Deep tunnelling of CF₃ in 3-(trifluoromethyl)furan

The CF₃ group of 3-(trifluoromethyl)furan (SMILES FC(F)(F)c1ccoc1) turns about its C–C bond. In cm⁻¹, on 2π-periodic functions,

H = −0.5 d²/dφ² + V, V = 342(1 − cos 3φ)/2 − 22(1 − cos 6φ)/2.

V was fitted to MP2/def2-TZVP energies along a relaxed scan, and F = 0.5 comes from the reduced moment of inertia; the rounded numbers define H.

The ground state, of energy E₀, has period 2π/3. The lowest level whose state gains a phase exp(2πi/3) over that angle lies higher by δ. Bound δ without subtracting two energies. All claims are about this model, not about experiment.

Bounds on E₀, δ and the integrals M and R are rounded outwards (lower ones down, upper ones up), but the tabulated q± and ψ± to the nearest. Ratios, percentages and bounds on δ come from the printed numbers.

Put θ = 3φ, let ψ be the ground state, and write M = ∫ψ² dθ and R = ∫ψ⁻² dθ over one period. Write the other state as fψ, with f(θ + 2π) = exp(2πi/3)f(θ). Then δ = min 4.5∫ψ²|f′|²/∫ψ²|f|². Over any period f changes by √3|f|, so by Cauchy–Schwarz 3|f|² ≤ R∫ψ²|f′|², and δ ≥ 13.5/(MR). Since 4·22 < 342, V rises all the way from θ = 0 to π, and ψ falls. Now try f = 1 + (exp(2πi/3) − 1)t, with t(θ) = R⁻¹∫₀^θ ψ⁻². It has |f|² = 1 − 3t(1 − t), and ψ²t ≤ θ/R up to π, so ∫ψ²|f|² ≥ M − 3π²/R and δ ≤ 13.5/(MR − 3π²).

A rough E₀ is enough. With c = cos θ, exp(3.67c) has local energy 88.38995 − 154.485c + 82.61005c² ≥ 16.16, which is Barta's lower bound. The state cos^14(θ/2) has ⟨c⟩ = 14/15 and energy 4.5·14²/108 + 342/30 − 22·29/(15·16) ≈ 8.167 + 11.400 − 2.658. So 16.16 ≤ E₀ ≤ 16.91.

Start at the barrier top with ψ = 1, ψ′ = 0, and follow ψ″ = qψ, q = (V − E₀)/4.5, into the well. By Sturm's comparison a larger q makes ψ larger. On 8 steps of 22.5°, use q₊ = (max V − 16.16)/4.5 or q₋ = (min V − 16.91)/4.5, with values of ψ± at each step's end:

θ | V | q₋ | q₊ | ψ₋ | ψ₊
180° to 157.5° | 342.0 to 325.8 | 68.63 | 72.41 | 13.0 | 14.1
157.5° to 135° | 325.8 to 280.9 | 58.67 | 68.80 | 273 | 372
135° to 112.5° | 280.9 to 217.7 | 44.61 | 58.83 | 4030 | 7870
112.5° to 90° | 217.7 to 149.0 | 29.35 | 44.78 | 37700 | 117000
90° to 67.5° | 149.0 to 86.8 | 15.53 | 29.52 | 209000 | 1100000
67.5° to 45° | 86.8 to 39.1 | 4.928 | 15.69 | 666000 | 6150000
45° to 22.5° | 39.1 to 9.8 | −1.581 | 5.094 | 1200000 | 1.97×10⁷
22.5° to 0° | 9.8 to 0.0 | −3.758 | −1.414 | held | 3.62×10⁷

The first entries are cosh(8.285π/8) and cosh(8.509π/8). ψ₋ is held constant from the step on which it would turn down, since the true ψ keeps rising. Integrating exactly, M ≤ 2∫ψ₊² ≤ 7.93×10¹⁴ and R ≤ 2∫ψ₋⁻² ≤ 0.2415, which already proves δ ≥ 7.04×10⁻¹⁴ cm⁻¹. The table refines the steps, and its starred rows use 16.8909 ≤ E₀ ≤ 16.891, from 15 plane waves and a Schur complement.

steps | M | R | δ | upper/lower | time
8 | [2.02×10¹², 7.93×10¹⁴] | [0.2350, 0.2415] | [7.04×10⁻¹⁴, 2.85×10⁻¹¹] | 400 | 1 ms
20 | [1.33×10¹³, 1.52×10¹⁴] | [0.2351, 0.2366] | [3.75×10⁻¹³, 4.32×10⁻¹²] | 12 | 3 ms
100 | [3.43×10¹³, 6.04×10¹³] | [0.23524, 0.23567] | [9.48×10⁻¹³, 1.68×10⁻¹²] | 1.77 | 7 ms
500 | [4.14×10¹³, 5.02×10¹³] | [0.23529, 0.23560] | [1.14×10⁻¹², 1.39×10⁻¹²] | 1.22 | 30 ms
2500 | [4.30×10¹³, 4.84×10¹³] | [0.23530, 0.23559] | [1.18×10⁻¹², 1.34×10⁻¹²] | 1.14 | 200 ms
2500* | [4.310×10¹³, 4.393×10¹³] | [0.2355679, 0.2355739] | [1.304×10⁻¹², 1.330×10⁻¹²] | 1.020 | 200 ms
20000* | [4.346×10¹³, 4.357×10¹³] | [0.23557050, 0.23557127] | [1.3152×10⁻¹², 1.3187×10⁻¹²] | 1.0027 | 1.3 s

At 2500 steps the rough E₀ accounts for 85% of ln(upper/lower). In the end E₀ is known to 0.0001 cm⁻¹ and δ to 3.5×10⁻¹⁵, or 0.27% of itself; subtraction would need both levels to 17 digits (uncertified, it gives 1.3170×10⁻¹²). Half a tunnelling period of the CF₃ group in 3-(trifluoromethyl)furan is about 13 s. Mathieu's deep-well formula 27·√(2/π)·s^(3/4)·exp(−4√s), with s = 342/4.5 ≈ 76.0000 and the term −22(1 − cos 6φ)/2 ignored, gives 3.98×10⁻¹³, or 0.303 times the lower bound.

Gaps and ratios use the printed bounds unless stated. Intermediate decimals and uncertified values are each rounded from full precision. The final bounds are the row with 20000 steps, and the worked staircase is the first row.